One- and two-photon Jaynes–Cummings model with a Stark term and a Kerr term: lowest level of a sector

A doublet (σz = ±1, σ₊ = σ₋† = |↑⟩⟨↓|) couples to an untruncated oscillator a. In units of a's quantum,
H = a†a + σz − 0.25σz a†a + 0.05a†²a² + 0.3(a²σ₊ + a†²σ₋) + 1.5(aσ₊ + a†σ₋).
Enclose the lowest energy E among the states that H connects to |1,↓⟩ (one quantum).

Bounds are rounded outwards (lower ones down, upper ones up). Gaps, misses and percentage errors come from the printed numbers.

a²σ₊ annihilates |1,↓⟩, and aσ₊ and a†²σ₋ alternately generate |1,↓⟩, |0,↑⟩, |2,↓⟩, |1,↑⟩, |3,↓⟩, …. In this chain d(n) = ⟨n|H|n⟩ and β(n) = ⟨n−1|H|n⟩², counting sites from 0.
|j+1,↓⟩: d(2j) = (j+1) − 1 + 0.25(j+1) + 0.05j(j+1) = 0.05j² + 1.3j + 0.25, β(2j) = 0.09j(j+1).
|j,↑⟩: d(2j+1) = j + 1 − 0.25j + 0.05j(j−1) = 0.05j² + 0.7j + 1, β(2j+1) = 2.25(j+1).
Thus d = 0.25, 1, 1.6, 1.75, 3.05, 2.6, 4.6, 3.55, … and β = 0, 2.25, 0.18, 4.5, 0.54, 6.75, 1.08, 9, ….

For any weight q > 0, a link can lower the energy by at most qψ(n)² + (β/q)ψ(n−1)², by a completed square. So H ≥ diag R, with R(n) = d(n) − q(n) − β(n+1)/q(n+1) and q(0) = 0. The weights q(2j) = 0.4(j+1) and q(2j+1) = j+1 give, for n ≥ 1,
R(2j) = 0.05j² + 1.3j + 0.25 − 0.4(j+1) − 2.25 = 0.05j² + 0.9j − 2.4,
R(2j+1) = 0.05j² + 0.7j + 1 − (j+1) − 0.225(j+1) = 0.05j² − 0.525j − 0.225.
So R = −2, −0.225, −1.45, −0.7, −0.4, … and E ≥ R(0) = −2.

Now keep sites 0 to 7 exact. For the tail, q(2j) = 0.5(j+1) and q(2j+1) = 0.9(j+1) give, for n ≥ 1,
R(2j) = 0.05j² + 1.3j + 0.25 − 0.5(j+1) − 2.5 = 0.05j² + 0.8j − 2.75,
R(2j+1) = 0.05j² + 0.7j + 1 − 0.9(j+1) − 0.18(j+1) = 0.05j² − 0.38j − 0.08.
Beyond site 7, R(n) ≥ R(9) = −0.8 ≥ x = −1.011, so there the pivots of H − x, eliminated inwards by p(n) = d(n) − x − β(n+1)/p(n+1), are at least q(n). From q(8) = 2.5, rounding down:
p(7): 4.561 − 1.8/2.5 → 3.841
p(6): 5.611 − 9/3.841 → 3.267
p(5): 3.611 − 1.08/3.267 → 3.28
p(4): 4.061 − 6.75/3.28 → 2.003
p(3): 2.761 − 0.54/2.003 → 2.491
p(2): 2.611 − 4.5/2.491 → 0.804
p(1): 2.011 − 0.18/0.804 → 1.787
p(0): 1.261 − 2.25/1.787 → 0.001
All are positive, so E ≥ −1.011. The state ψ = (50, −42, 22, −19, 7, −5, 2, −1) has Σψ² = 5188 and Σdψ² = 625 + 1764 + 774.4 + 631.75 + 149.45 + 65 + 18.4 + 3.55 = 4031.55, and the links subtract 2(2100√2.25 + 924√0.18 + 418√4.5 + 133√0.54 + 35√6.75 + 10√1.08 + 2√9) ≥ 9267.5, so ⟨H⟩ ≤ (4031.55 − 9267.5)/5188 ≤ −1.009.

The coupling lowers the level by S = d(0) − E ≈ 1.26. Each row is a separate certificate, whose pivots keep more digits than the worked ones.
last site kept | lower (pivots) | upper (chain cut there) | gap/S | time
1 | −1.90 (tail) | −0.92 | 0.78 | 3 ms
2 | −1.19 | −0.94 | 0.20 | 4 ms
4 | −1.016 | −1.001 | 0.012 | 4 ms
7 | −1.00997 | −1.00977 | 1.6e-4 | 4 ms
9 | −1.0098559 | −1.0098488 | 5.6e-6 | 4 ms
12 | −1.009851458 | −1.009851443 | 1.2e-8 | 5 ms
(tail): set by the least R further out.

The bound −2 misses by 79% of S, of which 77% is ⟨R⟩ − R(0) and 23% the dropped squares. Uncertified, ⟨a†a⟩ ≈ 0.781 and ⟨σz⟩ ≈ −0.172.

Second-order perturbation theory about site 0 gives 0.25 − 2.25/0.75 ≈ −2.750, which is too low by 138% of S. Fourth order adds (2.25/0.75²)(2.25/0.75 − 0.18/1.35) ≈ 11.467, and the sum, 8.717, is too high by 772% of S.

With the couplings scaled by λ, new round weights, and the miss and S taken from each row's upper bound:
λ | bound from the least R | E | its miss/S
0.25 | 0.0625 | [0.0934, 0.0935] | 20%
0.5 | −0.375 | [−0.224, −0.223] | 32%
1.5 | −3.95 | [−2.19, −2.18] | 73%
2 | −6.85 | [−4.03, −4.02] | 66%
3 | −14.27 | [−9.49, −9.48] | 49%